Counting the levels of BeLi⁶⁺ under −1.125 at R = 2

An electron in ℝ³ has H = −½Δ − 4/r_A − 3/r_B in atomic units, with A and B fixed 2 apart. How many states, not counting spin, lie below E = −1.125?

Intervals for energies are rounded outwards (lower ends down, upper ends up). The percentage comes from the printed numbers.

The united atom, of charge 7, has n < 14/3 there, or 1 + 4 + 9 + 16 = 30 states. The classical phase space holds 31.1. None of this is a proof.

With ξ = (r_A+r_B)/2, η = (r_B−r_A)/2 and axial angular momentum ±m, 2r_Ar_B(H + 1.125) splits into
X = −∂(ξ²−1)∂ + m²/(ξ²−1) + 2.25(ξ²−1) − 14ξ and Y = −∂(1−η²)∂ + m²/(1−η²) + 2.25(1−η²) − 2η.
Its positive prefactor keeps the number of negative directions, so each pair of eigenvalues with αᵢ + βⱼ < 0 is one level under −1.125, whose united-atom name has l = j+m and n = i+l+1. On Laguerre and Legendre series X and Y are diagonal plus squares. Dropping all squares gives αᵢ ≥ 3(2i+m+1) − m²/4 − 280/9 and βⱼ ≥ l(l+1) − 2. Keeping the squares among the first N and L coefficients raises these floors, and setting the other coefficients to zero gives ceilings. That brackets the number of levels at each m:
N | L | m=0 | m=1 | m=2 | m=3 | m≥4 | states | time
0 | 0 | 0–23 | 0–14 | 0–8 | 0–3 | 0–1 | 0–75 | 1 ms
2 | 3 | 6–19 | 5–12 | 3–5 | 1 | 0 | 24–55 | 9 ms
3 | 5 | 9–16 | 5–8 | 3 | 1 | 0 | 27–40 | 10 ms
4 | 7 | 11–13 | 6 | 3 | 1 | 0 | 31–33 | 10 ms
5 | 9 | 11 | 6 | 3 | 1 | 0 | 31 | 20 ms

Here are the eigenvalues, each certified to a unit in its last place, and the last β with which each α has a negative sum. All of them grow with m, so the first empty m ends the list.
m = 0: α = −19.76, −13.61, −7.36, 1.47, …; β = 0.64, 3.43, 7.18, 13.16, 21.14, …. −19.76 pairs up to 13.16 (1sσ to 4fσ); −13.61 pairs up to 13.16 (2sσ to 5fσ); −7.36 pairs up to 7.18 (3sσ to 5dσ).
m = 1: α = −19.5, −12.0, −3.8, 6.3, …; β = 3.5, 7.4, 13.2, 21.2, …. −19.5 pairs up to 13.2 (2pπ to 4fπ); −12.0 pairs up to 7.4 (3pπ, 4dπ); −3.8 pairs up to 3.5 (4pπ).
m = 2: α = −18.8, −10.1, −0.5, …; β = 7.8, 13.5, 21.4, …. −18.8 pairs up to 13.5 (3dδ, 4fδ); −10.1 pairs up to 7.8 (4dδ).
m = 3: α = −17.8, −8.0, …; β = 13.9, 21.6, …. −17.8 pairs up to 13.9 (4fφ).
m = 4: α = −16.7, …; β = 22.0, …. No sum is negative.
That makes exactly 11 + 2×(6 + 3 + 1) = 31 states.

Compared with the united atom, 5fσ and 5dσ have sunk below −1.125 while 4sσ has risen above −1.125. As 31 > 30, merging the nuclei, which does bound the ground state from below, fails for excited ones. The last level in is 5dσ, in [−1.137, −1.136], and the first out is 5fπ, in [−1.046, −1.045]. Phase space was 0.32% too high.

At R = 4, X's last terms become 9(ξ²−1) − 28ξ, and Y's 9(1−η²) − 4η.
m = 0: α = −27.6, −19.6, −7.5, 7.6, …; β = 1.7, 7.8, 10.9, 16.8, 24.7, 34.6, …. −27.6 pairs up to 24.7 (1sσ to 5gσ); −19.6 pairs up to 16.8 (2sσ to 5fσ); −7.5 pairs up to 1.7 (3sσ).
m = 1: α = −25.4, −14.6, −0.8, …; β = 7.2, 11.8, 17.1, 24.9, 34.7, …. −25.4 pairs up to 24.9 (2pπ to 5gπ); −14.6 pairs up to 11.8 (3pπ, 4dπ).
m = 2: α = −22.6, −9.7, …; β = 12.9, 18.1, 25.4, …. −22.6 pairs up to 18.1 (3dδ, 4fδ).
m = 3: α = −19.38, …; β = 19.59, …. No sum is negative.
That makes exactly 10 + 2×(6 + 2) = 26 states. From R = 2, the list gains 5gπ and 5gσ but loses 4fφ, 4dδ, 4pπ, 4pσ and 5dσ.

At R = 8, X's last terms become 36(ξ²−1) − 56ξ, and Y's 36(1−η²) − 8η.
m = 0: α = −48.4, −29.5, −6.0, 21.0, …; β = 3.7, 18.2, 24.6, 34.6, 40.1, 49.6, …. −48.4 pairs up to 40.1 (1sσ to 5gσ); −29.5 pairs up to 24.6 (2sσ to 4dσ); −6.0 pairs up to 3.7 (3sσ).
m = 1: α = −40.3, −18.8, 6.6, …; β = 15.3, 28.1, 33.3, 41.4, …. −40.3 pairs up to 33.3 (2pπ to 4fπ); −18.8 pairs up to 15.3 (3pπ).
m = 2: α = −31.8, −8.1, …; β = 26.9, 37.3, …. −31.8 pairs up to 26.9 (3dδ).
m = 3: α = −23.1, …; β = 38.3, …. No sum is negative.
That makes exactly 9 + 2×(4 + 1) = 19 states. From R = 2, the list gains 5gσ but loses 4fφ, 4fδ, 4dδ, 4dπ, 4pπ, 4pσ, 5fσ and 5dσ.